Temple's inequality by Wick ordering in two dimensions

(a) A particle in two dimensions has H = −∇² + V with V = x⁴/2 + x²y²/5 + y⁴/2 + x² + 4y² (ħ²/2m = 1). E₀ is its lowest energy. Enclose E₀ from the mean and variance of H in a Gaussian.
(b) As in (a), with V = x⁴/2 + x²y²/5 + y⁴ + x² + 4y².
(c) As in (a), with V = x⁴/2 + x²y²/5 + 2y⁴ + x² + 4y².

Bounds are rounded outwards (lower ones down, upper ones up), and energy variances are rounded up. Gaps and percentages come from the rounded numbers as printed.

(a) The ground state is unchanged by every reversal of coordinates that keeps V; let E₁ be the next such level. With V₀ = 9x²/4 + 4y²,
  V − V₀ = (1/2)(x² + y²/5 − 5/4)² + (12/25)(y² + 25/96)² − 625/768
V₀'s first such excited state is the one that grows as x² times its Gaussian, at 3/2 + 2 + 3 + 3 = 19/2, so E₁ ≥ 19/2 − 625/768 > 43/5 = ρ. If E₁ ≥ ρ, then (H − E₀)(H − ρ) ≥ 0, so a state of mean energy η < ρ and variance σ² gives Temple's bounds η − σ²/(ρ − η) ≤ E₀ ≤ η.

If a Gaussian φ² gives x the variance α, the Wick powers :x²: = x² − α, :x³: = x³ − 3αx and :x⁴: = x⁴ − 6αx² + 3α² are orthogonal, with ⟨(:xⁿ:)²⟩ = n!αⁿ. Mixed powers are their products. In them, the constant term of Hφ/φ is η and the rest gives σ².

Take φ = e^(−3x²/4 − y²), with variances (1/3, 1/4). Then
  Hφ/φ = x⁴/2 + x²y²/5 + y⁴/2 − 5x²/4 + 7/2
    = (1/2):x⁴: + (1/5):x²y²: + (1/2):y⁴: − (1/5):x²: + (49/60):y²: + 1613/480
  σ² = (1/2)²(8/27) + (1/5)²(1/36) + (1/2)²(3/32) + (1/5)²(2/9) + (49/60)²(1/8) ≤ 0.191
with 44% of that from :y²:. So η = 1613/480 and E₀ ≥ 1613/480 − 0.191/(43/5 − 1613/480) > 3.3239.

Take φ = e^(−3x²/4 − 9y²/8), with variances (1/3, 2/9). Then
  Hφ/φ = x⁴/2 + x²y²/5 + y⁴/2 − 5x²/4 − 17y²/16 + 15/4
    = (1/2):x⁴: + (1/5):x²y²: + (1/2):y⁴: − (37/180):x²: − (79/240):y²: + 1207/360
  σ² = (1/2)²(8/27) + (1/5)²(16/729) + (1/2)²(128/2187) + (37/180)²(2/9) + (79/240)²(8/81) ≤ 0.11
with 67% of that from :x⁴:. So η = 1207/360 and E₀ ≥ 1207/360 − 0.11/(43/5 − 1207/360) > 3.3318.

So 3.3318 ≤ E₀ ≤ 3.3528, a gap of 0.63% of the zero-point energy. Numerically (uncertified) E₀ ≈ 3.34347. On the same scale the lower bounds 3.3239 and 3.3318 miss it by 0.59% and 0.35%, and the upper bounds 3.3605 and 3.3528 by 0.51% and 0.28%.

(b) With V₀ = 9x²/4 + 4y²,
  V − V₀ = (1/2)(x² + y²/5 − 5/4)² + (49/50)(y² + 25/196)² − 625/784
V₀'s first such excited state is the one that grows as x² times its Gaussian, at 3/2 + 2 + 3 + 3 = 19/2, so E₁ ≥ 19/2 − 625/784 > 87/10 = ρ.

Take φ = e^(−3x²/4 − 5y²/4), with variances (1/3, 1/5). Then
  Hφ/φ = x⁴/2 + x²y²/5 + y⁴ − 5x²/4 − 9y²/4 + 4
    = (1/2):x⁴: + (1/5):x²y²: + :y⁴: − (21/100):x²: − (59/60):y²: + 103/30
  σ² = (1/2)²(8/27) + (1/5)²(4/225) + (24/625) + (21/100)²(2/9) + (59/60)²(2/25) ≤ 0.201
with 38% of that from :y²:. So η = 103/30 and E₀ ≥ 103/30 − 0.201/(87/10 − 103/30) > 3.3951.

Take φ = e^(−3x²/4 − 7y²/6), with variances (1/3, 3/14). Then
  Hφ/φ = x⁴/2 + x²y²/5 + y⁴ − 5x²/4 − 13y²/9 + 23/6
    = (1/2):x⁴: + (1/5):x²y²: + :y⁴: − (29/140):x²: − (29/315):y²: + 2518/735
  σ² = (1/2)²(8/27) + (1/5)²(1/49) + (243/4802) + (29/140)²(2/9) + (29/315)²(9/98) ≤ 0.136
with 54% of that from :x⁴:. So η = 2518/735 and E₀ ≥ 2518/735 − 0.136/(87/10 − 2518/735) > 3.4000.

So 3.4000 ≤ E₀ ≤ 3.4259, a gap of 0.76% of the zero-point energy. Numerically (uncertified) E₀ ≈ 3.41599. On the same scale the lower bounds 3.3951 and 3.4000 miss it by 0.61% and 0.47%, and the upper bounds 3.4334 and 3.4259 by 0.51% and 0.29%.

(c) With V₀ = 9x²/4 + 4y²,
  V − V₀ = (1/2)(x² + y²/5 − 5/4)² + (99/50)(y² + 25/396)² − 625/792
V₀'s first such excited state is the one that grows as x² times its Gaussian, at 3/2 + 2 + 3 + 3 = 19/2, so E₁ ≥ 19/2 − 625/792 > 87/10 = ρ.

Take φ = e^(−x² − 3y²/2), with variances (1/4, 1/6). Then
  Hφ/φ = x⁴/2 + x²y²/5 + 2y⁴ − 3x² − 5y² + 5
    = (1/2):x⁴: + (1/5):x²y²: + 2:y⁴: − (133/60):x²: − (59/20):y²: + 1769/480
  σ² = (1/2)²(3/32) + (1/5)²(1/144) + 2²(1/54) + (133/60)²(1/8) + (59/20)²(1/18) ≤ 1.2
with 51% of that from :x²:. So η = 1769/480 and E₀ ≥ 1769/480 − 1.2/(87/10 − 1769/480) > 3.446.

Take φ = e^(−3x²/4 − 5y²/4), with variances (1/3, 1/5). Then
  Hφ/φ = x⁴/2 + x²y²/5 + 2y⁴ − 5x²/4 − 9y²/4 + 4
    = (1/2):x⁴: + (1/5):x²y²: + 2:y⁴: − (21/100):x²: + (13/60):y²: + 533/150
  σ² = (1/2)²(8/27) + (1/5)²(4/225) + 2²(24/625) + (21/100)²(2/9) + (13/60)²(2/25) ≤ 0.242
with 63% of that from :y⁴:. So η = 533/150 and E₀ ≥ 533/150 − 0.242/(87/10 − 533/150) > 3.506.

So 3.506 ≤ E₀ ≤ 3.554, a gap of 1.4% of the zero-point energy. Numerically (uncertified) E₀ ≈ 3.5397. On the same scale the lower bounds 3.446 and 3.506 miss it by 2.6% and 0.95%, and the upper bounds 3.686 and 3.554 by 4.1% and 0.40%.